The ground-state spin of Cr₉Fe₈ as a 17-site fragment of the simple cubic lattice

Sites 1, 2, 3, 5, 10, 11, 12, 16 are Fe³⁺ (s = 5/2); sites 4, 6, 7, 8, 9, 13, 14, 15, 17 are Cr³⁺ (s = 3/2). H = Σ J Sᵢ·Sⱼ over 26 bonds (model values, cm⁻¹):
J = 20 on 4–7, 6–9, 7–15, 9–17
J = 10 on 1–2, 1–7, 2–3, 3–9, 4–5, 5–6, 7–10, 9–12, 10–11, 11–12, 15–16, 16–17
J = 8 on 4–13, 6–14, 7–8, 8–9, 13–15, 14–17
J = −4 on 2–8, 5–8, 8–11, 8–16
Without diagonalizing, which total spin from 1/2 to 67/2 has the least energy E(S)? M is the total Sᶻ.

Bounds are rounded outwards (lower ones down, upper ones up) unless marked “about”. Differences and the percentage come from the printed bounds.

Lieb–Mattis fails on the loop 1–2–8–7–1, with its 3 antiferromagnetic bonds. A best collinear state turns 2, 5, 7, 8, 9, 11, 13, 14, 16 down and frustrates 7–8, 8–9, for an energy −898 + 2×36 = −826 and |M| = 3/2. A matrix-product state certifies E(3/2) ≤ −936.55. Any sector with a lower bound above that is out.

Split H − 41M into solvable pieces, whose minima add up to a lower bound. S(A) sums the spins on the sites A, and a ⊗ b → c gives the sizes of two spins and of their sum. M′ is a piece's own M:
  3 S₁·S₂ − 8M′ is least at 5/2 ⊗ 5/2 → 2: 3×(−5.75) − 8×2 = −33.25; likewise S₂·S₃, S₁₀·S₁₁ and S₁₁·S₁₂
  2 S₁·S₇ − 4M′ is least at 5/2 ⊗ 3/2 → 1: 2×(−5.25) − 4×1 = −14.5; likewise S₃·S₉, S₇·S₁₀ and S₉·S₁₂
  −4 S₂·S₈ is least at 5/2 ⊗ 3/2 → 4: 4×(−3.75) = −15; likewise S₈·S₁₁
  S₄·S₅ − 2M′ is least at 3/2 ⊗ 5/2 → 1: −5.25 − 2×1 = −7.25; likewise S₅·S₆, S₁₅·S₁₆ and S₁₆·S₁₇
  −4 S₅·S₈ is least at 5/2 ⊗ 3/2 → 4: 4×(−3.75) = −15; likewise S₈·S₁₆
  6 S₇·S₈ − 12M′ is least at 3/2 ⊗ 3/2 → 1: 6×(−2.75) − 12×1 = −28.5; likewise S₈·S₉
  7 S₂·S(1,3) − 25M′ is least at 5/2 ⊗ 5 → 7/2: 7×(−11.5) − 25×(7/2) = −168; likewise S₁₁·S(10,12)
  3 S₄·S(5,13) − 11M′ is least at 3/2 ⊗ 4 → 7/2: 3×(−4) − 11×(7/2) = −50.5; likewise S₆·S(5,14), S₁₅·S(13,16) and S₁₇·S(14,16)
  6 S₅·S(4,6) − 15M′ is least at 5/2 ⊗ 3 → 3/2: 6×(−8.5) − 15×(3/2) = −73.5; likewise S₁₆·S(15,17)
  S₇·S(1,8) − 4M′ is least at 3/2 ⊗ 4 → 7/2: −4 − 4×(7/2) = −18; likewise S₇·S(8,10), S₉·S(3,8) and S₉·S(8,12)
  S₇·S(4,15) is least at 3/2 ⊗ 3 → 3/2: −6; likewise S₉·S(6,17)
  7 S₇·S(1,4,15) is least at 3/2 ⊗ 11/2 → 4: 7×(−9.75) = −68.25; likewise S₇·S(4,10,15), S₉·S(3,6,17) and S₉·S(6,12,17)
  5 S(4,15)·S(7,13) − 13M′ is least at 3 ⊗ 3 → 2: 5×(−9) − 13×2 = −71; likewise S(6,17)·S(9,14)
Bonds in several pieces get their full J: 7 + 3 = 10 on 1–2; 7 + 2 + 1 = 10 on 1–7; 6 + 3 + 1 = 10 on 4–5; 2×7 + 5 + 1 = 20 on 4–7; 5 + 3 = 8 on 4–13; 6 + 2×1 = 8 on 7–8 (and bonds equivalent by symmetry). The pieces' fields total 25 + 8 + 2×4 = 41 on 1, 3, 10, 12; 25 + 2×8 = 41 on 2, 11; 15 + 13 + 11 + 2 = 41 on 4, 6, 15, 17; 15 + 2×11 + 2×2 = 41 on 5, 16; 13 + 12 + 4×4 = 41 on 7, 9; 2×12 + 4×4 = 40 on 8; 13 + 2×11 = 35 on 13, 14. The field missing on single spins costs at most 1×(3/2) + 2×6×(3/2) = 19.5. The sum is −4×33.25 − 4×14.5 − 2×15 − 4×7.25 − 2×15 − 2×28.5 − 2×168 − 4×50.5 − 2×73.5 − 4×18 − 2×6 − 4×68.25 − 2×71 − 19.5 = −1540.5, so at M = S, E(S) ≥ −1540.5 + 41S. That reaches −936.55 at S ≈ 14.73, and excludes S ≥ 31/2.

A moment bound minimizes ⟨H⟩ requiring only ⟨O†O⟩ ≥ 0 for spin polynomials O of a given degree, and that S² acts as S(S+1) in the moments used. Optimality adds two facts about a sector's lowest state: ⟨[H, Sᵢ·Sⱼ×Sₖ]⟩ = 0, and ⟨[O, [H, O]]⟩ ≥ 0 for O = Σ c Sᵢ·Sⱼ. Certified bounds on E(S) (costs are for S = 3/2), with a dash where one wasn't run:
S | multiplets | degree 1 (39 moments, <0.1 s) ≥ | degree 2 (1732, 4 s) ≥ | + optimality (1732, 7 s) ≥ | trial ≤
1/2 | 8.0×10⁸ | −1246.84 | −928.66 | −928.27 | −925.22
3/2 | 1.5×10⁹ | −1259.91 | −938.88 | −938.49 | −936.55
5/2 | 2.2×10⁹ | −1257.37 | −936.39 | −936.01 | −933.43
7/2 | 2.6×10⁹ | −1253.53 | −932.61 | – | –
9/2 | 2.9×10⁹ | −1248.24 | −927.44 | – | –
11/2 | 3.0×10⁹ | −1241.36 | −920.72 | – | –
13/2 | 2.9×10⁹ | −1232.76 | −912.26 | – | –
15/2 | 2.7×10⁹ | −1222.31 | −901.86 | – | –
17/2 | 2.4×10⁹ | −1209.86 | −889.23 | – | –
19/2 | 2.1×10⁹ | −1195.26 | −874.02 | – | –
21/2 | 1.7×10⁹ | −1178.38 | −855.81 | – | –
23/2 | 1.3×10⁹ | −1159.04 | −834.25 | – | –
25/2 | 1.0×10⁹ | −1137.11 | −809.18 | – | –
27/2 | 7.4×10⁸ | −1112.44 | −780.62 | – | –
29/2 | 5.2×10⁸ | −1084.92 | −748.62 | – | –
The spins not listed are already excluded.

Degree 1 removes none; degree 2 removes S = 1/2 and 5/2 to 29/2. E(3/2) is enclosed to 1.94 cm⁻¹ (0.21% of 936.55). So the ground state has S = 3/2, as the collinear state suggests. The lowest level of another spin lies between −936.01 + 936.55 = 0.54 and −933.43 + 938.49 = 5.06 cm⁻¹ higher. In H − hM, no higher spin crosses before h = 0.54 cm⁻¹, about 0.58 T at g = 2 (0.9337 cm⁻¹ per tesla).

Uncertified mean ⟨Sᶻᵢ⟩ at M = S = 3/2 in the last relaxation (trial state in brackets): −1.34 (−1.37) on {1,3,10,12}, 1.31 (1.34) on {2,11}, −0.77 (−0.80) on {4,6,15,17}, 1.50 (1.54) on {5,16}, 0.71 (0.75) on {7,9}, 1.17 (1.14) on {8}, 0.87 (0.90) on {13,14}. Over all sites they add up to M, apart from rounding.